Two-electron density-matrix bounds for TiCl₄, (10e, 11o)

The model geometry is Td, with these bond lengths in Å: each Ti–Cl 2.17. H is the Coulomb Hamiltonian of 10 electrons in the 11 natural orbitals of a ¹A₁ CASSCF/def2-SVP solution, with 40 inner orbitals (17 a₁, 3 a₂, 10 b₁, 10 b₂) kept full. This finite model is defined by its integrals in double precision, and its lower bounds say nothing about the continuum.

Orbitals (C2v labels; main atomic weights; outer means beyond the valence shells):
1 (a₁), 2 (a₂): π(Ti–Cl); Cl 3p 84%, Ti 3d 16%
3 (a₁): σ(Ti–Cl); Cl 3p 76%, Ti 3d 24%
4 (b₁): σ(Ti–Cl1, Ti–Cl2); Cl1/Cl2 3p 66%, Ti 3d 24%
5 (b₂): σ(Ti–Cl3, Ti–Cl4); Cl3/Cl4 3p 66%, Ti 3d 24%
6 (a₁): σ*(Ti–Cl); Ti 3d 71%, Cl 3p 23%
7 (b₁): σ*(Ti–Cl1, Ti–Cl2); Ti 3d 71%, Cl1/Cl2 3p 19%
8 (b₂): σ*(Ti–Cl3, Ti–Cl4); Ti 3d 71%, Cl3/Cl4 3p 19%
9 (a₁), 10 (a₂): π*(Ti–Cl); Ti 3d 83%, Cl 3p 16%
11 (a₁): partly outer Ti s

The determinant Φ with occupations |22222000000⟩ lies at −2685.9446 hartree. E is H's lowest singlet eigenvalue, in millihartree (mEh) from there, and −E will be called the correlation energy. How closely does each positivity condition bound E, and what does it forbid?

Energy bounds are rounded outwards (lower ones down, upper ones up). The gaps and percentages that follow come from the printed numbers, and are rounded down where marked ≥.

⟨H⟩ is linear in the one- and two-electron density matrices (the moments), so its minimum under conditions that every state obeys is a lower bound, here certified in interval arithmetic. The minimizing moments are called the optimum. With annihilators a, occupations n = a†a and their total N, ⟨B†B⟩ ≥ 0 for any linear combination B of monomials aa (D), a†a† (Q) or a†a (G). For aaa (T1) or a†aa (T2), the three-electron terms cancel in ⟨B†B + BB†⟩ ≥ 0. The moments are spin-invariant, and obey the sum rules ⟨X(N − 10)⟩ = ⟨XS_z⟩ = 0 for X = 1 or a†a. So the 10 electrons form 15 singlet and 30 triplet pairs, and the 12 holes 21 and 45. The 1,045 distinct moments fill blocks of these sizes.
operators | A₁ | A₂ | B₁ | B₂
D, Q, spin 0 | 24 | 14 | 14 | 14
D, Q, spin 1 | 13 | 14 | 14 | 14
G, spin 0 | 37 | 28 | 28 | 28
G, spin 1 | 37 | 28 | 28 | 28
T1, spin 1/2 | 116 | 108 | 108 | 108
T1, spin 3/2 | 33 | 44 | 44 | 44
T2, spin 1/2 | 353 | 326 | 326 | 326
T2, spin 3/2 | 149 | 152 | 152 | 152

H couples Φ by V = 113 mEh to a function with occupations |22112110000⟩ that lies Δ = 1022 above it, so those two alone reach about Δ/2 − √(V² + Δ²/4) = −12. Full CI (15,456 ¹A₁ functions) gives a state Ψ with the leading weights |22222000000⟩ 0.918, |22112110000⟩ 0.0069, |22121101000⟩ 0.0069, |21122100010⟩ 0.0057, |12212010100⟩ 0.0053, |12221001100⟩ 0.0053 and occupations 1.974, 1.974, 1.960, 1.960, 1.960, 0.039, 0.039, 0.039, 0.026, 0.026, 0.003. Ψ proves E ≤ −92.742 and is numerically exact, so a lower bound's gap to that is its own slack. Among cheaper upper bounds, CISD (139 functions) gives −75.5, CISDT (895 functions) gives −90.1 and CISDTQ (3,463 functions) gives −90.7.

In the ladder, Pauli caps each spin orbital at one electron. An eigenvalue is the least value of a condition's mean square over B with coefficients of norm 1, and the last column has those below −10⁻⁵ of the next two conditions, at each optimum.
conditions | E ≥ | gap | gap over −E | seconds | eigenvalues
D | −2061 | 1968.258 | 2122% | 0.4 | Q −1.9, G −6.7
D+Pauli | −1874 | 1781.258 | 1921% | 0.4 | Q −1.0, G −5.0
DQ | −920 | 827.258 | 892% | 0.4 | G −3.1, T1 −0.36
DG | −99.01 | 6.268 | 6.8% | 0.6 | Q −0.019, T1 −0.017
DQG | −97.96 | 5.218 | 5.6% | 0.7 | T1 −0.0014, T2 −0.0027
DQG+T1 | −96.16 | 3.418 | 3.7% | 2.2 | T2 −0.00080
DQG+T2 | −93.482 | 0.740 | 0.80% | 17 | –
DQG+T1+T2 | −93.482 | 0.740 | 0.80% | 20 | –

D alone lets orbital 4 [σ(Ti–Cl1, Ti–Cl2)] hold 2.84 electrons, and Pauli closes 9.5% of the D gap.

The D+Pauli optimum violates Q, for example on orbitals 3 [σ(Ti–Cl)] and 5 [σ(Ti–Cl3, Ti–Cl4)]. Take B₁ = a†₃↑a†₃↓ and B₂ = a†₅↑a†₅↓.
rounded mean of | Ψ | D+Pauli
B₁†B₁ = (1−n₃↑)(1−n₃↓) = 1 − n₃↑ − n₃↓ + n₃↑n₃↓ | 0.005 | 1.876
B₂†B₂ = (1−n₅↑)(1−n₅↓) = 1 − n₅↑ − n₅↓ + n₅↑n₅↓ | 0.006 | −0.279
B₁†B₂ = a₃↓a₃↑a†₅↑a†₅↓ = a†₅↑a†₅↓a₃↓a₃↑ | 0.002 | −1.437
The last column's −0.279 for B₂ is already impossible, and the cross term makes it worse. For B = B₁ + 2B₂, ⟨B†B⟩ = 1.876 − 4×0.279 − 4×1.437 = −4.988, against 0.037 in Ψ. In all, Q closes 54% of the D+Pauli gap. Imposing this 2×2 block alone gives E ≥ −1802, or 7.5% of the gain from Q. All of Q on these 2 orbitals gives E ≥ −1744, or 14% of that gain.

The DQ optimum violates G, for example on orbitals 3 [σ(Ti–Cl)], 4 [σ(Ti–Cl1, Ti–Cl2)], 5 [σ(Ti–Cl3, Ti–Cl4)], 6 [σ*(Ti–Cl)], 7 [σ*(Ti–Cl1, Ti–Cl2)] and 8 [σ*(Ti–Cl3, Ti–Cl4)]. Take B₁ = a†₆↓a₃↓, B₂ = a†₈↑a₅↑, B₃ = a†₃↑a₆↑ and B₄ = a†₄↓a₇↓.
rounded mean of | Ψ | DQ
B₁†B₁ = n₃↓(1−n₆↓) = n₃↓ − n₃↓n₆↓ | 0.978 | 0.777
B₂†B₂ = n₅↑(1−n₈↑) = n₅↑ − n₅↑n₈↑ | 0.979 | 0.777
B₃†B₃ = (1−n₃↑)n₆↑ = n₆↑ − n₃↑n₆↑ | 0.017 | 0.223
B₄†B₄ = (1−n₄↓)n₇↓ = n₇↓ − n₄↓n₇↓ | 0.018 | 0.223
B₁†B₂ = a†₃↓a₆↓a†₈↑a₅↑ = −a†₃↓a†₈↑a₆↓a₅↑ | −0.013 | −0.012
B₁†B₃ = a†₃↓a₆↓a†₃↑a₆↑ = a†₃↑a†₃↓a₆↓a₆↑ | −0.057 | −0.286
B₁†B₄ = a†₃↓a₆↓a†₄↓a₇↓ = a†₃↓a†₄↓a₇↓a₆↓ | −0.032 | −0.334
B₂†B₃ = a†₅↑a₈↑a†₃↑a₆↑ = a†₃↑a†₅↑a₈↑a₆↑ | 0.032 | 0.334
B₂†B₄ = a†₅↑a₈↑a†₄↓a₇↓ = a†₄↓a†₅↑a₈↑a₇↓ | 0.039 | 0.319
B₃†B₄ = a†₆↑a₃↑a†₄↓a₇↓ = −a†₄↓a†₆↑a₇↓a₃↑ | 0.013 | 0.012
For B = B₁ − B₂ + B₃ + B₄, the last column gives ⟨B†B⟩ = 0.777 + 0.777 + 0.223 + 0.223 + 2×0.012 − 2×0.286 − 2×0.334 − 2×0.334 − 2×0.319 + 2×0.012 = −0.498, against 1.724 in Ψ. In all, G closes 99.4% of the DQ gap. Imposing this 4×4 block alone gives E ≥ −909, or 1.3% of the gain from G. All of G on these 6 orbitals gives E ≥ −681, or 29% of that gain.

The DG optimum violates Q, for example on orbitals 4 [σ(Ti–Cl1, Ti–Cl2)], 5 [σ(Ti–Cl3, Ti–Cl4)], 7 [σ*(Ti–Cl1, Ti–Cl2)] and 8 [σ*(Ti–Cl3, Ti–Cl4)]. Take B₁ = a†₈↑a†₈↓, B₂ = a†₇↑a†₇↓, B₃ = a†₄↑a†₄↓ and B₄ = a†₅↑a†₅↓.
rounded mean of | Ψ | DG
B₁†B₁ = (1−n₈↑)(1−n₈↓) = 1 − n₈↑ − n₈↓ + n₈↑n₈↓ | 0.9670 | 0.9642
B₂†B₂ = (1−n₇↑)(1−n₇↓) = 1 − n₇↑ − n₇↓ + n₇↑n₇↓ | 0.9670 | 0.9642
B₃†B₃ = (1−n₄↑)(1−n₄↓) = 1 − n₄↑ − n₄↓ + n₄↑n₄↓ | 0.0062 | 0.0060
B₄†B₄ = (1−n₅↑)(1−n₅↓) = 1 − n₅↑ − n₅↓ + n₅↑n₅↓ | 0.0062 | 0.0060
B₁†B₂ = a₈↓a₈↑a†₇↑a†₇↓ = a†₇↑a†₇↓a₈↓a₈↑ | 0.0006 | 0.0036
B₁†B₃ = a₈↓a₈↑a†₄↑a†₄↓ = a†₄↑a†₄↓a₈↓a₈↑ | −0.0030 | −0.0146
B₁†B₄ = a₈↓a₈↑a†₅↑a†₅↓ = a†₅↑a†₅↓a₈↓a₈↑ | −0.0654 | −0.0734
B₂†B₃ = a₇↓a₇↑a†₄↑a†₄↓ = a†₄↑a†₄↓a₇↓a₇↑ | −0.0654 | −0.0734
B₂†B₄ = a₇↓a₇↑a†₅↑a†₅↓ = a†₅↑a†₅↓a₇↓a₇↑ | −0.0030 | −0.0146
B₃†B₄ = a₄↓a₄↑a†₅↑a†₅↓ = a†₅↑a†₅↓a₄↓a₄↑ | 0.0006 | −0.0022
For B = B₁ + B₂ + 8B₃ + 8B₄, the last column gives ⟨B†B⟩ = 0.9642 + 0.9642 + 64×0.0060 + 64×0.0060 + 2×0.0036 − 16×0.0146 − 16×0.0734 − 16×0.0734 − 16×0.0146 − 128×0.0022 = −0.3940, against 0.6168 in Ψ. In all, Q closes 17% of the DG gap. Imposing this 4×4 block alone gains next to nothing. All of Q on these 4 orbitals gives E ≥ −98.97, or 3.8% of the gain from Q.

The DQG optimum violates T1, for example on orbitals 1 [π(Ti–Cl)], 3 [σ(Ti–Cl)] and 9 [π*(Ti–Cl)]. For B = a₉↑a₃↑a₁↑ (braces are anticommutators), {B†, B} = n₁↑n₃↑n₉↑ + (1−n₁↑)(1−n₃↑)(1−n₉↑) = 1 − n₁↑ − n₃↑ − n₉↑ + n₁↑n₃↑ + n₁↑n₉↑ + n₃↑n₉↑ has the mean 0.0003 in Ψ, but −0.0011 in that optimum. In all, T1 closes 34% of the DQG gap. Imposing this inequality alone gives E ≥ −97.92, or 2.2% of the gain from T1. All of T1 on these 3 orbitals gives E ≥ −97.92, or 2.2% of that gain.

The DQG optimum violates T2, for example on orbitals 1 [π(Ti–Cl)], 9 [π*(Ti–Cl)] and 11 [partly outer Ti s]. Take B₁ = a†₉↓a₁₁↓a₁↑ and B₂ = a†₁₁↑a₉↑a₁↑.
rounded mean of | Ψ | DQG
{B₁†, B₁} = n₁↑(1−n₉↓)n₁₁↓ + (1−n₁↑)n₉↓(1−n₁₁↓) = n₉↓ − n₁↑n₉↓ + n₁↑n₁₁↓ − n₉↓n₁₁↓ | 0.00333 | 0.00281
{B₂†, B₂} = n₁↑n₉↑(1−n₁₁↑) + (1−n₁↑)(1−n₉↑)n₁₁↑ | 0.00085 | 0.00016
{B₁†, B₂} = [n₁↑ + (1−n₁↑)]a†₁₁↑a†₁₁↓a₉↓a₉↑ = a†₁₁↑a†₁₁↓a₉↓a₉↑ | 0.00031 | 0.00111
In the last column the cross term's size exceeds the Cauchy–Schwarz limit √(0.00281×0.00016) = 0.00067. For B = B₁ − 2B₂, ⟨B†B + BB†⟩ = 0.00281 + 4×0.00016 − 4×0.00111 = −0.00099, against 0.00549 in Ψ. In all, T2 closes 86% of the DQG gap. Imposing this 2×2 block alone gains next to nothing. All of T2 on these 3 orbitals gains next to nothing.

T2 closes 78% of the DQG+T1 gap. Its eigenvalue −0.00080 at that optimum belongs to B = 0.41 n₇↑a₄↑ + 0.25 n₇↓a₄↑ + 0.24 n₆↑a₄↑ + 0.22 n₁₀↑a₄↑ + 0.20 n₄↑a₇↑ + …

The optima's moments, here and above, are uncertified. In this selection, n with no arrow counts both spins, and S is an orbital's spin.
rounded mean of | Ψ | DQG+T1+T2 | DQG+T1 | DQG | DQ
n₁, n₂ | 1.974 | 1.973 | 1.971 | 1.970 | 1.485
n₃, n₄, n₅ | 1.960 | 1.959 | 1.957 | 1.956 | 1.554
n₆, n₇, n₈ | 0.039 | 0.040 | 0.043 | 0.043 | 0.446
n₉, n₁₀ | 0.026 | 0.027 | 0.029 | 0.029 | 0.513
n₁₁ | 0.003 | 0.003 | 0.003 | 0.004 | 0.004
a†₇↑a†₇↓a₄↓a₄↑ | −0.065 | −0.066 | −0.070 | −0.072 | −0.263
a†₆↑a†₆↓a₃↓a₃↑ | −0.057 | −0.057 | −0.063 | −0.068 | −0.286
a†₉↑a†₉↓a₁↓a₁↑ | −0.037 | −0.038 | −0.042 | −0.040 | −0.241
S₃·S₆ | −0.019 | −0.019 | −0.020 | −0.019 | −0.092
S₄·S₇ | −0.018 | −0.018 | −0.019 | −0.019 | −0.087

So −93.482 ≤ E ≤ −92.742. CISD provably holds at least 75.5/97.96 ≥ 77.0% of the correlation energy by DQG, and 75.5/93.482 ≥ 80.7% by DQG+T1+T2.